Three-photon Rabi model with a Kerr term: lowest level of a sector

A doublet (σz = ±1, σ₊ = σ₋† = |↑⟩⟨↓|) couples to an untruncated oscillator a. In units of a's quantum,
H = a†a + 2.5σz + 0.25a†²a² + 0.05(a³ + a†³)(σ₊ + σ₋).
Enclose the lowest energy E among the states that H connects to |0,↓⟩ (no quanta).

Bounds are rounded outwards (lower ones down, upper ones up). Gaps, misses and percentage errors come from the printed numbers.

a³σ₊ annihilates |0,↓⟩, and a†³σ₊ and a†³σ₋ alternately generate |0,↓⟩, |3,↑⟩, |6,↓⟩, |9,↑⟩, |12,↓⟩, …. In this chain d(n) = ⟨n|H|n⟩ and β(n) = ⟨n−1|H|n⟩², counting sites from 0.
|6j,↓⟩: d(2j) = 6j − 2.5 + 0.25(6j)(6j−1) = 9j² + 4.5j − 2.5, β(2j) = 0.0025(6j)(6j−1)(6j−2).
|6j+3,↑⟩: d(2j+1) = (6j+3) + 2.5 + 0.25(6j+3)(6j+2) = 9j² + 13.5j + 7, β(2j+1) = 0.0025(6j+3)(6j+2)(6j+1).
Thus d = −2.5, 7, 11, 29.5, 42.5, 70, 92, 128.5, … and β = 0, 0.015, 0.3, 1.26, 3.3, 6.825, 12.24, 19.95, ….

For any weight q > 0, a link can lower the energy by at most qψ(n)² + (β/q)ψ(n−1)², by a completed square. So H ≥ diag R, with R(n) = d(n) − q(n) − β(n+1)/q(n+1) and q(0) = 0. The weights q(2j) = 0.25(6j)(6j−1) and q(2j+1) = 0.25(6j+3)(6j+2) give
R(2j) = 9j² + 4.5j − 2.5 − 0.25(6j)(6j−1) − 0.01(6j+1) = 5.94j − 2.51,
R(2j+1) = 9j² + 13.5j + 7 − 0.25(6j+3)(6j+2) − 0.01(6j+4) = 5.94j + 5.46.
So R = −2.51, 5.46, 3.43, 11.4, 9.37, … and E ≥ R(0) = −2.51.

Now keep sites 0 to 3 exact. Beyond site 3, R(n) ≥ R(4) = 9.37 ≥ x = −2.5017, so there the pivots of H − x, eliminated inwards by p(n) = d(n) − x − β(n+1)/p(n+1), are at least q(n). From q(4) = 33, rounding down:
p(3): 32.0017 − 3.3/33 → 31.9017
p(2): 13.5017 − 1.26/31.9017 → 13.4622
p(1): 9.5017 − 0.3/13.4622 → 9.4794
p(0): 0.0017 − 0.015/9.4794 → 0.0001
All are positive, so E ≥ −2.5017. The state ψ = (100, −1) has Σψ² = 10001 and Σdψ² = −25000 + 7 = −24993, and the links subtract 2(100√0.015) ≥ 24.4, so ⟨H⟩ ≤ (−24993 − 24.4)/10001 ≤ −2.5014.

The coupling lowers the level by S = d(0) − E ≈ 0.00158. Each row is a separate certificate, whose pivots keep more digits than the worked ones.
last site kept | lower (pivots) | upper (chain cut there) | gap/S | time
1 | −2.5015854 | −2.5015786 | 0.0043 | 5 ms
2 | −2.501582405 | −2.501582384 | 1.3e-5 | 5 ms
3 | −2.5015823958 | −2.5015823956 | 1.3e-7 | 5 ms

The bound −2.51 misses by 533% of S, of which 16% is ⟨R⟩ − R(0) and 84% the dropped squares. Uncertified, ⟨a†a⟩ ≈ 5.02e-4 and ⟨σz⟩ ≈ −1.000.

Second-order perturbation theory about site 0 gives −2.5 − 0.015/9.5 ≈ −2.501578947, which is too high by 0.22% of S. Fourth order adds (0.015/9.5²)(0.015/9.5 − 0.3/13.5) ≈ −0.000003431, and the sum, −2.501582378, is too high by 0.0011% of S. Without the odd links (rotating-wave approximation) the lowest level is the unpaired |0,↓⟩, at −2.5, which is too high by 100% of S.

With the couplings scaled by λ, new round weights, and the miss and S taken from each row's upper bound:
λ | bound from the least R | E | its miss/S
0.25 | −2.5006250 | [−2.5000987, −2.5000986] | 534%
0.5 | −2.502500 | [−2.500395, −2.500394] | 535%
1.5 | −2.52250 | [−2.50358, −2.50357] | 530%
2 | −2.54000 | [−2.50638, −2.50637] | 528%
3 | −2.5900 | [−2.5146, −2.5145] | 521%